The monomer–dimer gas on a three-dimensional net with coordination 6

The infinite net has sites A, B and C in each cell (r₁,r₂,r₃). The bonds are A–B, A–B(0,1,0), A–B(0,0,−1), A–C(1,0,0), A–C(1,0,−1), A–C(1,1,−1), B–C, B–C(0,−1,0), B–C(0,0,−1) and their translates, where a bare letter means cell 0. Dimers cover bonds, no two sharing a site, with activity z = 1. Bound the pressure p = lim (ln Z)/N per site.

Bounds are rounded outwards (lower ones down, upper ones up). Gaps and percentages come from the printed numbers.

By Heilmann–Lieb the matching polynomial's roots are real, with squares x ≤ 4(6 − 1) = 20. So p is the mean of g(x) = ½ ln(1 + x), whose derivatives alternate in sign. By Godsil, ⟨xᵏ⟩ counts closed walks of length 2k on the tree of self-avoiding paths.

From A or B, the paths of 1, 2, … steps number 6, 30, 150, 732, 3582, and the closed walks of 2, 4, … steps 6, 6² + 6×5 = 66, 6³ + 2×6×30 + 6×5² + 150 = 876, then 12768 and 196890.
From C, the paths of 1, 2, … steps number 6, 30, 150, 730, 3582, and the closed walks of 2, 4, … steps 6, 6² + 6×5 = 66, 6³ + 2×6×30 + 6×5² + 150 = 876, then 12766 and 196808.
With seven rings of 4 bonds per cell, the mean first departs from that on the tree of all non-reversing paths at k = 4: 12786 − 8×7/3 = 38302/3.

For k = 0, 1, …, the moments mₖ = ⟨xᵏ⟩ begin 1, 6, 66, 876, 38302/3, 590588/3, 3152100, 51851960. The means of (20 − x)xᵏ begin 14, 54, 444, 14258/3, 58484, 2355460/3.

A Gauss, Radau or Lobatto rule replaces the spectrum by a few weighted nodes with the same moments up to order K, fixing none, one or both ends of x's range as nodes. The others are the roots of a polynomial that is orthogonal under the weight which vanishes at those ends. The rule integrates a Hermite interpolant of g, whose remainder has one sign, so rules with a node at 0 give lower bounds and the others upper bounds.
K = 1: Lobatto gives (7/10) g(0) + (3/10) g(20), so p ≥ 0.456.
   Gauss gives g(6), so p ≤ 0.973.
K = 2: Radau gives (5/11) g(0) + (6/11) g(11), so p ≥ 0.677.
   Radau gives (98/113) g(27/7) + (15/113) g(20) ≈ 0.6853 + 0.2021, so p ≤ 0.888.
K = 3: Lobatto gives (55/148) g(0) + 0.5576 g(74/9) + (15/212) g(20) ≈ 0 + 0.619 + 0.108, so p ≥ 0.727.
   Gauss, from the roots of x² − 16x + 30, gives 0.6715 g(8 − √34) + 0.3285 g(8 + √34) ≈ 0.3873 + 0.4429, so p ≤ 0.831.
K = 4: Radau, from the roots of 225x² − 4697x + 18817, gives 0.2915 g(0) + 0.4929 g(5.406) + 0.2156 g(15.47) ≈ 0 + 0.4577 + 0.3020, so p ≥ 0.759.
   Radau, from the roots of 2475x² − 31921x + 44631, gives 0.583444 g(1.5956) + 0.375025 g(11.302) + 0.0415309 g(20) ≈ 0.27825 + 0.47061 + 0.06322, so p ≤ 0.813.
K = 5: Lobatto, from the roots of 133893x² − 2357892x + 7602875, gives 0.2536 g(0) + 0.4550 g(4.250) + 0.2654 g(13.36) + 0.02602 g(20) ≈ 0 + 0.3772 + 0.3536 + 0.0396, so p ≥ 0.770.
   Gauss, from the roots of 49365x³ − 1273410x² + 8014661x − 7286646, gives 0.4849 g(1.090) + 0.3651 g(8.210) + 0.1500 g(16.50) ≈ 0.179 + 0.405 + 0.215, so p ≤ 0.799.

Gaps are relative to the last row's midpoint, p ≈ 0.786, and K = 9 is skipped.
K | p ≥ | p ≤ | gap/p
6 | 0.778 | 0.794 | 2.0%
7 | 0.7811 | 0.7899 | 1.1%
8 | 0.7833 | 0.7884 | 0.65%
10 | 0.7849 | 0.7867 | 0.23%
11 | 0.78525 | 0.78623 | 0.12%
These rules and 11 exact moments took 3 s. The Mayer series begins 3 − 33/2 + 146 − 19151/12 ≈ −1463, with growing terms. At K = 8, knowing only x ≤ 40 gives p ≤ 0.7893, and having no ceiling p ≤ 0.7899, which multiply the gap by 1.2 and 1.3.

The covered share of the sites is ρ = ⟨zx/(1 + zx)⟩. Its derivatives in x alternate too, and the rules without the top node are Padé approximants. These are the first few.
ρ ≤ 6z/(1 + 6z) ≤ 0.8572
ρ ≥ 6z/(1 + 11z) = 0.5000
ρ ≤ (6z + 30z²)/(1 + 16z + 30z²) ≤ 0.7660
ρ ≥ (1350z + 13332z²)/(225 + 4697z + 18817z²) ≥ 0.6184
ρ ≤ (296190z + 4382370z² + 7286646z³)/(49365 + 1273410z + 8014661z² + 7286646z³) ≤ 0.7198
K = 11 gives 0.6812 ≤ ρ ≤ 0.6866. The Bethe approximation, which ignores rings, gives p ≈ 0.78499, and that lies 0.033% of p below the lower bound. As z → ∞, the upper rule for ½⟨ln x⟩ puts the entropy of close-packed dimers at most 0.5343 per site, where the Brègman–Kahn–Lovász bound ln(6!)/12 is 0.5483.